Moment hierarchy for a compass-type model on the Lieb lattice, K = (1, 1)

Spins 1/2 with Pauli matrices σ = (X, Y, Z) sit on the infinite Lieb lattice (a square lattice with an extra site on every bond). Its 2D cell has three sites (A, B1, B2), and B1(0,1) is B1 shifted by (0,1) cells. Each cell's four bonds form two symmetry classes:
class 1, K₁ = 1: x-bond A–B1; z-bond A–B2 (making three-site paths)
class 2, K₂ = 1: y-bonds A–B1(0,1), A–B2(−1,0) (making three-site paths)
H = Σ K σᵞᵢσᵞⱼ counts each bond once. Here γ is the bond's own axis. Bound the ground-state energy per site, e.

Bounds and proved ranges are rounded outwards (lower ends down, upper ends up). Gaps and percentages come from the printed numbers.

Let k₁, k₂ be the means of ⟨σᵞσᵞ⟩ over each class. Then e = (2/3)k₁ + (2/3)k₂. A symmetry that permutes the bonds' axes permutes X, Y and Z with them, by a rotation that includes time reversal if the permutation is odd. Squares give a first bound. Products are symmetrized, so that anticommuting strings cancel, and a string outside H is bounded by ±1.
Call A site 0 and B1, B2, B1(0,1), B2(−1,0) sites 1 to 4, with T₁ = X₀X₁+Z₀Z₂ and T₂ = Y₀Y₃+Y₀Y₄. For V = 2.4 + T₁ + T₂,
  0 ≤ V² = 5.76 + 4.8 T₁ + 4.8 T₂ + T₁² + 2T₁T₂ + T₂².
On average T₁ = 2k₁, T₂ = 2k₂, T₁² = 2, T₁T₂ = 0 and T₂² ≤ 4, so 9.6 k₁ + 9.6 k₂ ≥ −11.76.
Multiplying by 5/72 gives e ≥ −0.8167.

Any state bounds e from above. These repeat a unit along the given cell vectors, perhaps with commuting or disjoint gates on top, so that interval arithmetic can evaluate them on the infinite lattice.
optimized unit | repeated by | e ≤
three unentangled spins | (1,0) (0,1) | −0.6666
three spins with 4 commuting gates exp(−iθSᶻSᶻ), one a bond, in local axes | (1,0) (0,1) | −0.7747
one 15-site cluster | (2,−1) (1,2) | −0.7546
one 15-site cluster joined by three 4-site gates | (2,−1) (1,2) | −0.7769

The matrix ⟨P†Q⟩ over any list of operators is positive semidefinite in every state. A ground state averaged over symmetries keeps its energy, so entries can be equated under translations and 2 point operations, and many vanish or coincide by spin symmetries and time reversal. Optimizing over the remaining entries, or moments, is a semidefinite program, whose dual certificate is verified in interval arithmetic. Lists are centred on A and B1, with 1 included, and reach is the sum of an operator's sites' distances from the centre, in bonds. For example, with A, B1, B2, B1(0,1) as sites 0 to 3, the matrix's real part includes
P \ Q | X₀ | X₁ | iY₀Z₂ | iZ₀Y₃
X₀ | 1 | k₁ | −k₁ | k₂
X₁ | k₁ | 1 | 0 | 0
iY₀Z₂ | −k₁ | 0 | 1 | 0
iZ₀Y₃ | k₂ | 0 | 0 | 1

rung | operators added (how many at each centre) | moments | e ≥ | relative gap to −0.7769 | uncertified k₁, k₂ | seconds
1 | X, Y, Z to reach 1 (15+9); H's own bond strings to reach 1 (4+2) | 3 | −0.8165 | 5.1% | −0.41, −0.82 | <0.1
2 | X, Y, Z to reach 8 (315+333); H's own bond strings to reach 15 (128+128) | 484 | −0.8165 | 5.1% | −0.41, −0.82 | 1
3 | other Pauli strings on bonds to reach 15 (1024+1024) | 490 | −0.8039 | 3.5% | −0.39, −0.82 | 1
4 | products of spins two steps apart to reach 14 (2034+1935) | 749 | −0.7998 | 2.9% | −0.39, −0.81 | 2
5 | three-spin products to reach 14 (2538+2025) | 1294 | −0.7808 | 0.50% | −0.35, −0.82 | 7
6 | three-spin products to reach 23 (6102+6507) | 2162 | −0.7808 | 0.50% | −0.35, −0.82 | 31
Three-spin products live on connected triples.

Starting from rung 5's −0.7808, each group of operators is either dropped or extended by one shell:
operators | e ≥ if dropped | next reach (how many) | moments | e ≥ if extended
X, Y, Z | −0.7809 | not run | – | –
H's own bond strings | −0.7833 | not run | – | –
other Pauli strings on bonds | −0.7809 | not run | – | –
products of spins two steps apart | −0.7815 | not run | – | –
three-spin products | −0.7998 | 15 (3078+2943) | 1467 | −0.7808
Dropping three-spin products costs most, 0.019 or 487% of that rung's gap. Adding other Pauli strings on bonds gained 0.0126 at first, but only 0.0001 of that is lost by dropping them now.

Rung 5 raises the −0.8167 worked out above to −0.7808, with a separate certificate that isn't printed. So −0.7808 ≤ e ≤ −0.7769, which is 0.1103 to 0.1142 below the unentangled state's −0.6666. Diagonalizing 12 sites with periods (2,0) (0,2) gives an uncertified −0.7798. Minimizing and maximizing a mean under rung 5 and e ≤ −0.7769 bounds it too.
symmetry-averaged mean | rung 6, uncertified | best trial state | proved range
k₁ | −0.346 | −0.327 | −0.409 to −0.282
k₂ | −0.825 | −0.838 | −0.883 to −0.756

At other values of K₂, rung 5 and a state with commuting gates, its repeating unit and angles chosen afresh for each row, give these bounds, beside the rung's uncertified means:
K₂ | e ≥ | e ≤ | relative gap | k₁ | k₂
0.25 | −0.4906 | −0.4812 | 2.0% | −0.68 | −0.23
0.5 | −0.5513 | −0.5112 | 7.8% | −0.58 | −0.49
0.75 | −0.6524 | −0.6411 | 1.8% | −0.45 | −0.70
1.25 | −0.9241 | −0.9206 | 0.38% | −0.28 | −0.89
1.5 | −1.0753 | −1.0731 | 0.21% | −0.23 | −0.92
2 | −1.3895 | −1.3885 | 0.072% | −0.17 | −0.96